Proving the ground-state spin of a seven-site cluster with nine bonds as the repulsion varies

The seven sites have one orbital each, and the nine bonds are 1–2–…–7, 1–7, 2–4 and 2–5. The Hamiltonian is H = −t Σ hᵢⱼ + U Σ nᵢ↑nᵢ↓, where hᵢⱼ = Σσ (c†ᵢσ cⱼσ + h.c.) hops along a bond. Here t = 1, so energies are in units of t.

E(S) is the finite model's lowest energy with eight electrons and total spin S. Which spin is lowest at each point of 6 ≤ U ≤ 24?

Lower bounds are rounded down, intervals where the spin is proved are rounded inwards, and those that contain a crossing outwards. Percentages come from the printed intervals.

The one-electron levels are −2.816, −1.367, −0.693, 0.226, 1, 1.756 and 1.894, so eight free electrons close a shell below a gap of 0.774. Values on a grid prove nothing in between, but each E is a minimum of functions linear in U, and so is concave. It therefore lies above the chord through any two lower bounds, between their points, and below the straight line ⟨H(U)⟩ of any one trial state, whose slope is that state's number of doubly occupied sites. The lower bounds below come from verified Cholesky factorizations (the numbers of multiplets are 490 for S = 0 and 588 for S = 1; 1.6 s in all), and the lines from the lowest state at each point, rounded upwards.

U | E(0) ≥ | line above E(0) | E(1) ≥ | line above E(1) | other spins ≥
6 | 1.0995 | −6.7772 + 1.3129U | 1.2341 | −6.4525 + 1.2812U | 2.1905
8 | 3.6061 | −6.0253 + 1.204U | 3.6853 | −5.7519 + 1.1797U | 4.4165
10 | 5.9449 | −5.4573 + 1.1403U | 5.9812 | −5.2323 + 1.1214U | 6.5661
12 | 8.1831 | −5.0284 + 1.101U | 8.1860 | −4.8487 + 1.0863U | 8.6713
13 | 9.2768 | −4.8537 + 1.087U | 9.2659 | −4.6945 + 1.0739U | 9.7128
16 | 12.4909 | −4.4437 + 1.0585U | 12.4465 | −4.3375 + 1.0491U | 12.8080
24 | 20.8039 | −3.8225 + 1.0262U | 20.7067 | −3.8087 + 1.0215U | 20.9493

The lines above E(1) from U = 16 and 24 meet at U ≈ 19.1594, at a height of 15.7626. The nearest rival chord, under E(0), is at 15.7739 there and clears both ends too, so S = 1 on that whole interval. Between U = 12 and 13, the chord under E(1) minus the line −5.0284 + 1.101U above E(0) goes from 0.0024 to −0.0187, which gives S = 0 from 12 up to 12.11. Between U = 13 and 12, the chord under E(0) minus the line −4.6945 + 1.0739U above E(1) goes from 0.0106 to −0.0092, which gives S = 1 from 13 down to 12.47. The points were chosen one at a time, each near the middle of a long stretch that was still open. Using every interval's chords and the lines from its two ends, they decide this much:

point added | proved | share of the range left open
6 and 24 | S = 0 on (6, 6.57); S = 1 on (22.69, 24) | 90%
16 | S = 0 on (6, 6.69); S = 1 on (15.53, 24) | 49%
12 | S = 0 on (6, 6.86) and (11.96, 12.06); S = 1 on (14.47, 24) | 42%
10 | S = 0 on (6, 7.06) and (9.24, 12.06); S = 1 on (14.47, 24) | 26%
13 | S = 0 on (6, 7.06) and (9.24, 12.11); S = 1 on (12.47, 24) | 14%
8 | S = 0 on (6, 12.11); S = 1 on (12.47, 24) | 2.0%

The singlet and the triplet cross somewhere in 12.11 ≤ U ≤ 12.47. At U = 12 their lines' slopes are 1.101 and 1.0863, so raising U favours the triplet.